Ground-state bootstrap of a loop of three Josephson junctions

Superconducting islands 1 and 2 and the ground, 0, are joined by the junctions 1–0, 1–2 (area 0.75, flux phase π) and 2–0. A junction of the default area, 1, has capacitance C and Josephson energy 15, in units of e²/2C. A further capacitance C joins 2–0. H = 4nᵀc⁻¹n + V, where c is the capacitance matrix in units of C, nⱼ = −i ∂/∂φⱼ counts Cooper pairs, with no cut-off, and
  V = −15 cos φ₁ − 15 cos φ₂ + 11.25 cos(φ₁ − φ₂).
Bound the ground energy E₀ on both sides.

Bounds, including derived ones, are rounded outwards (lower ones down, upper ones up). Gaps and growth factors come from the printed numbers.

Here c = [1.75, −0.75; −0.75, 2.75], so the charging energy is (44n₁² + 24n₁n₂ + 28n₂²)/17. The ground state is invariant under (φ₁, φ₂) → (−φ₁, −φ₂). For an angle θ, write i[H, θ] = 2κm with [θ, m] = i, and V′ = i[m, V]. The stationarity of m sin tθ is the recursion 2κt⟨m cos tθ m⟩ = ⟨V′ sin tθ⟩ − ½κt³⟨cos tθ⟩. For instance, at t = 1:
  θ = φ₁: κ = 44/17, m = (11n₁ + 3n₂)/11, V′ = (165 sin φ₁ + 45 sin φ₂ − 90 sin(φ₁ − φ₂))/11
    ⟨m cos θ m⟩ = (2805 − 484⟨cos φ₁⟩ − 1530⟨cos φ₂⟩ − 2805⟨cos 2φ₁⟩ − 765⟨cos(φ₁ + φ₂)⟩ + 765⟨cos(φ₁ − φ₂)⟩ + 1530⟨cos(2φ₁ − φ₂)⟩)/1936
  θ = φ₁ − φ₂: κ = 48/17, m = (2n₁ − n₂)/3, V′ = 10 sin φ₁ − 5 sin φ₂ − 11.25 sin(φ₁ − φ₂)
    ⟨m cos θ m⟩ = (−765 + 340⟨cos φ₁⟩ + 680⟨cos φ₂⟩ − 192⟨cos(φ₁ − φ₂)⟩ − 680⟨cos(2φ₁ − φ₂)⟩ − 340⟨cos(φ₁ − 2φ₂)⟩ + 765⟨cos(2φ₁ − 2φ₂)⟩)/768
  θ = φ₂: κ = 28/17, m = (3n₁ + 7n₂)/7, V′ = (45 sin φ₁ + 105 sin φ₂ + 45 sin(φ₁ − φ₂))/7
    ⟨m cos θ m⟩ = (1785 − 765⟨cos φ₁⟩ − 196⟨cos φ₂⟩ − 765⟨cos(φ₁ + φ₂)⟩ + 765⟨cos(φ₁ − φ₂)⟩ − 1785⟨cos 2φ₂⟩ + 765⟨cos(φ₁ − 2φ₂)⟩)/784

For a real periodic F, H is the local energy ε = (H exp F)/exp F plus a positive form in the operators ∂ⱼ − ∂ⱼF. Take
  F = 1.6 cos φ₁ + 1.7 cos φ₂ − 1.1 cos(φ₁ − φ₂)
  ∂₁F = −1.6 sin φ₁ + 1.1 sin(φ₁ − φ₂)
  ∂₂F = −1.7 sin φ₂ − 1.1 sin(φ₁ − φ₂)
  ε = (−12582 − 15468 cos φ₁ − 15108 cos φ₂ + 5632 cos 2φ₁ + 3264 cos(φ₁ + φ₂) + 10581 cos(φ₁ − φ₂) + 4046 cos 2φ₂ − 5632 cos(2φ₁ − φ₂) − 2992 cos(φ₁ − 2φ₂) + 2904 cos(2φ₁ − 2φ₂))/1700
A sum of squares proves ε ≥ −16.6, so E₀ ≥ −16.6. With more harmonics,
  F = 1.64 cos φ₁ + 1.93 cos φ₂ − 0.07 cos 2φ₁ − 0.93 cos(φ₁ − φ₂) − 0.13 cos 2φ₂ − 0.02 cos(2φ₁ − φ₂)
  ε = (−667431 − 727536 cos φ₁ − 691580 cos φ₂ + 235028 cos 2φ₁ + 149736 cos(φ₁ + φ₂) + 555602 cos(φ₁ − φ₂) + 187943 cos 2φ₂ − 50512 cos 3φ₁ − 16316 cos(2φ₁ + φ₂) − 243420 cos(2φ₁ − φ₂) − 25584 cos(φ₁ + 2φ₂) − 118008 cos(φ₁ − 2φ₂) − 70252 cos 3φ₂ + 2156 cos 4φ₁ + 8368 cos(3φ₁ − φ₂) + 2184 cos(2φ₁ + 2φ₂) + 100832 cos(2φ₁ − 2φ₂) + 19344 cos(φ₁ − 3φ₂) + 4732 cos 4φ₂ + 1064 cos(4φ₁ − φ₂) + 7440 cos(3φ₁ − 2φ₂) + 104 cos(2φ₁ − 3φ₂) + 156 cos(4φ₁ − 2φ₂))/85000
Now ε ≥ −16.09, so E₀ ≥ −16.09.

At level L, an operator O combines products of up to L of V's exponentials, and of up to L − 1 with one nⱼ. Every state has ⟨O†O⟩ ≥ 0, and the ground state is stationary and has ⟨O†[H, O]⟩ ≥ 0 too. The least and greatest ⟨H⟩ that they allow bound E₀, by exactly checked semidefinite duals. The gap is from the lower bound to the best trial energy, relative to the zero-point energy, E₀ − min V ≈ 5.75.

L | operators | lower, from ⟨O†O⟩ alone | lower | upper | gap | seconds
1 | 9 | −16.91 | −16.42 | none | 0.16 | 0.07
2 | 33 | −15.584 | −15.516 | −13.98 | 0.0036 | 0.4
3 | 75 | −15.513 | −15.49574 | −15.02 | 4.7×10⁻⁵ | 4
4 | 135 | −15.5002 | −15.4954753 | −15.16 | 1.4×10⁻⁶ | 35

Trial states give E₀ ≤ −14.95 (a product state) and E₀ ≤ −15.4954674 (all |nⱼ| ≤ 15). With constraints left out at level 2:

restriction | lower | distance from the best trial energy grows by
no exponential multiplies an nⱼ | −15.68 | ×9.0
⟨O†[H, O]⟩ ≥ 0 only at level 1, stationarity kept | −15.579 | ×4.1
no product of two exponentials | −15.63 | ×6.6
no new operator uses φ₁ − φ₂ | −15.584 | ×4.3
no new operator uses φ₂ | −15.595 | ×4.8

The constraints bound other means too. The last two columns are uncertified.

mean of | certified at level 2, with ⟨H⟩ ≤ the trial energy | an optimum of ⟨O†O⟩ ≥ 0 at level 1 | product state
cos φ₁ | [0.615, 0.652] | 0.57 | 0.64
cos(φ₁ − φ₂) | [0.146, 0.213] | −0.066 | 0.20
cos φ₂ | [0.683, 0.709] | 0.63 | 0.69
n₁² | [0.462, 0.522] | 0.44 | 0.59
n₁n₂ | [0.061, 0.115] | −0.033 | 0 within 10⁻⁴
n₂² | [0.603, 0.668] | 0.53 | 0.79

The mean of 11.25 cos(φ₁ − φ₂) is provably positive, so that term is frustrated. O = 0.6 sin φ₁ − sin φ₂ + 0.6 sin(φ₁ − φ₂) has zero mean, ⟨O[H, O]⟩ ≤ 2.231 and ⟨O²⟩ ≥ 1.818, so E₁ − E₀ ≤ 1.228 (diagonalization gives 0.985). With a flux phase of 0 on junction 1–2 instead, level 2 and a trial state put E₀ in [−31.8710, −31.8694], lower by at least 16.3. With a flux phase of π/2 on junction 1–2 instead, level 2 and a trial state put E₀ in [−27.1470, −27.1458], lower by at least 11.6. The harmonic approximation min V + ½Σω, with min V ≈ −21.25 and ω ≈ 5.56, 7.80, gives −14.57, which is provably too high.